Heat-bath dynamics of the antiferromagnetic Ising chain in a field

Each site of an infinite chain has a spin + or −. A configuration's weight has a factor 1/3 for each pair of equal neighbours and 3/2 for each + spin. At rate 1 each site is redrawn given all the others. Bound the generator's gap Δ in equilibrium.

All bounds are rounded outwards (lower ones down, upper ones up). The percentage width comes from the printed bounds, as does the percentage after “at least”, which is rounded down.

Minus the generator is H = Σhᵢ, with projectors hᵢ = 1 − (conditional average over site i). In each context, with a dot for that site, the odds of +:− are
1:6 in +·+
3:2 in +·− −·+
27:2 in −·−

Path coupling gives Δ ≥ κ if a one-site difference between two copies always heals faster, by κ, than it spreads. It spreads to a neighbour at the difference of that neighbour's two flip rates. The worst contexts, one for each net rate:
context | healing rate | spreading rates at offsets −1,1 | net
−+·+− | 1 | 48/145, 48/145 | 49/145
++·+− | 1 | 16/35, 48/145 | 43/203
++·++ | 1 | 16/35, 16/35 | 3/35
So Δ ≥ 3/35.

H² is H plus anticommutators, and only nearby ones can be negative. They obey {hᵢ,hⱼ} ≥ −c(hᵢ + hⱼ), with c the largest canonical correlation below 1 between the two sites, given the rest. The leading cases, one for each nonzero value:
context | joint weights | c²
+··+ | [[1,6], [6,4]] | 32²/(7·10·7·10) = 256/1225
+··− | [[9,6], [54,4]] | 288²/(15·58·63·10) = 768/5075
−··− | [[81,54], [54,4]] | 2592²/(135·58·135·58) = 2304/21025
So c ≤ 16/35: H² ≥ (1 − 2c)H gives Δ ≥ 3/35.

The transfer matrix on +, − is [[3,6], [9,2]]/6. From 6x² − 5x − 8 = 0 its top eigenvalue is (5 + √217)/12, with left vector (1, 0.7628) and right (1, 1.144). Unrounded, these give P(++) = 0.162, P(+−) = 0.372, P(−+) = 0.372, P(−−) = 0.094.

Upper bounds. A test function Σₓe^(ikx)uₓ gives Δ ≤ f/S, its Dirichlet form over its variance, per site. Below, [w] is 1 where the string w occurs and 0 elsewhere. For u = spin at k = π, f sums probability × rate × |change|² over one direction of each move that contributes: +(−→+)+ 0.296 × 1/7 × 4; +(−→+)− 0.0753 × 3/5 × 4; −(−→+)+ 0.0753 × 3/5 × 4; −(−→+)− 0.0192 × 27/29 × 4. S is the Fourier sum of the covariances at all distances, and both come from unrounded values. The best few distinct bounds from each length of string, with k the best multiple of π/2 or π/3 for each u:
u | mean | covariance at distance 0, 1, … | k | S | f | Δ ≤
spin | 0.0679 | 0.995, −0.491, 0.242 | π | 2.93 | 0.602 | 0.206
[++] | 0.162 | 0.136, 0.0230, −0.0113 | 2π/3 | 0.1356 | 0.1327 | 0.979
[+−] | 0.372 | 0.234, −0.138, 0.0681 | π | 0.778 | 0.241 | 0.310
[+−+] | 0.296 | 0.208, −0.0878, 0.0766 | π | 0.6863 | 0.1655 | 0.242
[−+−] | 0.259 | 0.192, −0.0669, 0.0766 | π | 0.6277 | 0.1806 | 0.288
[+−+−] | 0.206 | 0.164, −0.0425, 0.0719, −0.0425 | π | 0.5601 | 0.2035 | 0.364
Optimizing u on 2, 3, 4, 7, 9 sites (2, 4, 8, 64, 256 parameters, 0.5 s) gives Δ ≤ 0.20535, 0.204902, 0.204900, 0.204899, 0.204899 at k = π.

Lower bounds. Let εₘ be the least nonzero level of m consecutive terms with the worst fixed boundary. Terms more than 1 apart commute, so their products are ≥ 0, and ‖h‖ ≤ 1. Squaring the block and adding its translates, as Knabe did, then gives Δ ≥ (mεₘ − 1)/(m − 1). Gosset and Mozgunov's weights j(m + 1 − j) on the terms give (75/77)(ε₈ − 1/15) at m = 8. A semidefinite program also finds a γ for which H² − γH splits into positive m-term pieces and positive distant products, so Δ ≥ γ.
m | largest matrix | εₘ ≥ | that boundary | Knabe | Gosset–Mozgunov | unknowns in the program | γ | seconds
2 | 4 | 19/35 | +…+ | 3/35 | 3/35 | 4 | 0.1994 | 0.02
3 | 8 | 0.4130 | +…+ | 0.1195 | 0.156 | 24 | 0.2034 | 0.02
4 | 16 | 0.3422 | +…+ | 0.122 | 0.169 | 112 | 0.20471 | 0.04
5 | 32 | 0.3032 | +…+ | 0.129 | 0.175 | 480 | 0.204822 | 0.1
6 | 64 | 0.2780 | +…+ | 0.1336 | 0.177 | 1984 | 0.204865 | 2
7 | 128 | 0.2616 | +…+ | 0.138 | 0.178 | – | not run | 0.03
8 | 256 | 0.2501 | +…+ | 0.142 | 0.178 | – | not run | 0.2

So 0.204865 ≤ Δ ≤ 0.204899, a width of 0.017% of the upper bound. The level ε₈ exceeds Δ by at least 22%.